Whole electrons as constraints: HBeAlH₂ as the Be–Al bond stretches, (4e, 7o)

The model geometry is planar C2v, with these bond lengths in Å: Be–Al 2.35; Be–H1 1.36; Al–H2, Al–H3 1.60. Angles: Al–Be–H1 180°, H2–Al–Be 123°. From there Be–Al is set to r = 2.35, 4.7, 5.9 and 7.5 Å, the pieces moving rigidly. At each point H is the Coulomb Hamiltonian of 4 electrons in the 7 active orbitals of a ¹A₁ CASSCF/cc-pVDZ solution, with 8 inner orbitals (5 a₁, 1 b₁, 2 b₂) kept full. This finite model is defined by its integrals in double precision, and its lower bounds say nothing about the continuum.

The active orbitals are rotated to diagonalize their Löwdin population on one side of the bond, A (Be and H1), assigned to A if that exceeds ½, and made natural within each side. At 7.5 Å, A has orbitals 1, 2, 3, 4, 5 and 6 of these (C2v labels), where outer means beyond the valence shells:
1 (a₁): σ(Be–H1); H1 1s 66%, Be 2s 27%
2 (a₁): on Be; Be 2s 59%, Be 2p 30%
3 (a₁): σ*(Be–H1); Be 2p 62%, H1 1s 22%
4 (b₁): Be 2pπ
5 (b₂): partly outer
6 (b₁): outer
7 (a₁): on Al; Al 3p 62%, Al 3s 31%

E(r) is H's lowest singlet eigenvalue, in millihartree (mEh) from −258.296 hartree, and the stretching energy is E(7.5 Å) − E(2.35 Å). Do the density-matrix lower bounds share out fractions of an electron, and what does it buy to forbid that?

Energy bounds are rounded outwards (lower ones down, upper ones up). The gaps and percentages that follow come from the printed numbers.

⟨H⟩ is linear in the one- and two-electron density matrices (the moments), so its minimum under conditions that every state obeys is a lower bound, here certified in interval arithmetic. The minimizing moments are called the optimum. With annihilators a, occupations n = a†a and their total N, ⟨B†B⟩ ≥ 0 for any linear combination B of monomials aa (D), a†a† (Q) or a†a (G). For aaa (T1) or a†aa (T2), the three-electron terms cancel in ⟨B†B + BB†⟩ ≥ 0. The moments are spin-invariant, and obey the sum rules ⟨X(N − 4)⟩ = ⟨XS_z⟩ = 0 for X = 1 or a†a.

A count K, meaning a sum of occupations with integer coefficients, has integer eigenvalues, so ⟨(K − j)(K − j − 1)⟩ ≥ 0 for every whole j. This cut is linear in the moments. It says that if ⟨K⟩ has the fractional part f, then K's variance is at least f(1 − f), where G only asks for 0.

Full CI gives a numerically exact trial state Ψ, and a stretching energy of 94.39 mEh. Each lower bound below is followed by its gap to the trial energy, as a share of that. N_A counts the active electrons on A, and is listed by its mean and variance (rounded and uncertified).
r | E ≤ | N_A in Ψ | E ≥ by DQG | its N_A | E ≥ by DQG+T1+T2 | its N_A
2.35 Å | −0.495 | 2.991, 0.431 | −1.360 (0.92%) | 2.992, 0.429 | −0.504 (0.0095%) | 2.991, 0.431
4.7 Å | 88.939 | 3.004, 0.048 | 87.293 (1.7%) | 3.005, 0.050 | 88.927 (0.013%) | 3.004, 0.048
5.9 Å | 93.583 | 3.000, 0.004 | 92.177 (1.5%) | 3.001, 0.005 | 93.578 (0.0053%) | 3.000, 0.004
7.5 Å | 93.895 | 3.000, 0.000 | 92.559 (1.4%) | 3.000, 0.001 | 93.890 (0.0053%) | 3.000, 0.000
At 7.5 Å neither optimum clearly breaks the cut for N_A, but other counts can still be too sharp.

At 7.5 Å, Ψ has the leading weights |2100001⟩ 0.977, |0120001⟩ 0.0062, |0100201⟩ 0.0041, |0102001⟩ 0.0037 (digits are occupations), and the mean occupations 1.96, 1.00, 0.02, 0.02, 0.01, 0.00, 1.00. The DQG optimum has 1.96, 0.99, 0.02, 0.02, 0.01, 0.00, 1.00. A search over coefficients 0 and ±1 now adds, at first one at a time, cuts that are violated by over 0.001 (n with no arrow counts both spins). Each line describes the optimum under the cuts above it, only the first few are shown, and a sum marked ≈ was taken before rounding. From DQG, each line's cut is the best of up to six tried.

From DQG, where E ≥ 92.559:
K = n₁↑ + n₂↑ + n₃↑ + n₇↑ − n₁↓ − n₂↓ − n₃↓ has the mean 0.4998 and the variance 0.2461, below 0.4998×0.5002 = 0.2500 (in Ψ, 0.5000 and 0.2504). Imposing ⟨K(K − 1)⟩ ≥ 0 gives E ≥ 92.621, with 4.6% of the gap closed.
K = n₄↑ + n₆↑ + n₇ has the mean 1.0109 and the variance 0.0090, below 0.0109×0.9891 = 0.0108 (in Ψ, 1.0092 and 0.0095). Imposing ⟨(K − 1)(K − 2)⟩ ≥ 0 gives E ≥ 92.648, with 6.7% of the gap closed so far.
K = n₂↑ + n₃↑ + n₄↑ + n₅↓ + n₆↑ + n₇↑ − n₂↓ − n₃↓ − n₄↓ − n₅↑ − n₆↓ has the mean 0.4999 and the variance 0.2485, below 0.4999×0.5001 = 0.2500 (in Ψ, 0.5000 and 0.2508). Imposing ⟨K(K − 1)⟩ ≥ 0 gives E ≥ 92.651, with 6.9% of the gap closed so far.
K = n₁↑ + n₄↑ + n₅↓ + n₆↑ + n₇↑ − n₁↓ − n₄↓ − n₅↑ − n₆↓ has the mean 0.4999 and the variance 0.2485, below 0.4999×0.5001 = 0.2500 (in Ψ, 0.5000 and 0.2504). Imposing ⟨K(K − 1)⟩ ≥ 0 gives E ≥ 92.656, with 7.3% of the gap closed so far.
K = n₁↑ + n₂↑ + n₃↑ + n₄↑ + n₅↓ + n₆↑ + n₇↑ − n₁↓ − n₂↓ − n₃↓ − n₄↓ − n₅↑ − n₆↓ has the mean 0.4999 and the variance 0.2489, below 0.4999×0.5001 = 0.2500 (in Ψ, 0.5000 and 0.2500). Imposing ⟨K(K − 1)⟩ ≥ 0 gives E ≥ 92.675, with 8.7% of the gap closed so far.

At 4.7 Å, the orbitals are 1 [σ(Be–H1), a₁], 2 [on Be, a₁], 3 [σ*(Be–H1), a₁], 4 [Be 2pπ, b₁], 5 [partly outer, b₂], 6 [outer, b₁] and 7 [on Al, a₁], with the first 6 on A. Ψ has the leading weights |2100001⟩ 0.930, |2200000⟩ 0.025, |2000002⟩ 0.022, |0120001⟩ 0.0060, and the mean occupations 1.96, 1.00, 0.02, 0.01, 0.01, 0.00, 1.00. The DQG optimum has 1.96, 1.00, 0.02, 0.02, 0.01, 0.00, 0.99.

From DQG, where E ≥ 87.293:
K = n₁↑ + n₂↑ + n₃↑ + n₇↑ − n₁↓ − n₂↓ − n₃↓ has the mean 0.4973 and the variance 0.2465, below 0.4973×0.5027 = 0.2500 (in Ψ, 0.4980 and 0.2504). Imposing ⟨K(K − 1)⟩ ≥ 0 gives E ≥ 87.354, with 3.7% of the gap closed.
K = n₁↓ + n₇↓ − n₁↑ has the mean 0.4973 and the variance 0.2484, below 0.4973×0.5027 = 0.2500 (in Ψ, 0.4980 and 0.2509). Imposing ⟨K(K − 1)⟩ ≥ 0 gives E ≥ 87.363, with 4.3% of the gap closed so far.

The lower bounds after up to 9 such cuts each, with the share of each gap that the cut for N_A alone closes, and that all of them close (– if the search found none violated by over 0.001 at the start, or there was no gap):
r | DQG and cuts | N_A alone | all cuts | DQG+T1+T2 and cuts | N_A alone | all cuts
2.35 Å | −1.360 (0.92%) | – | – | −0.504 (0.0095%) | – | –
4.7 Å | 87.363 (1.7%) | – | 4.3% | 88.927 (0.013%) | – | –
5.9 Å | 92.277 (1.4%) | – | 7.1% | 93.578 (0.0053%) | – | –
7.5 Å | 92.680 (1.3%) | – | 9.1% | 93.890 (0.0053%) | – | –

At 7.5 Å, DQG with cuts (2.9 s, the whole search included) is still looser than DQG+T1+T2 without (1 s). In this orbital space the stretching energy is at least 92.559 − (−0.495) = 93.054 mEh by DQG, and at least 93.890 − (−0.495) = 94.385 by DQG+T1+T2.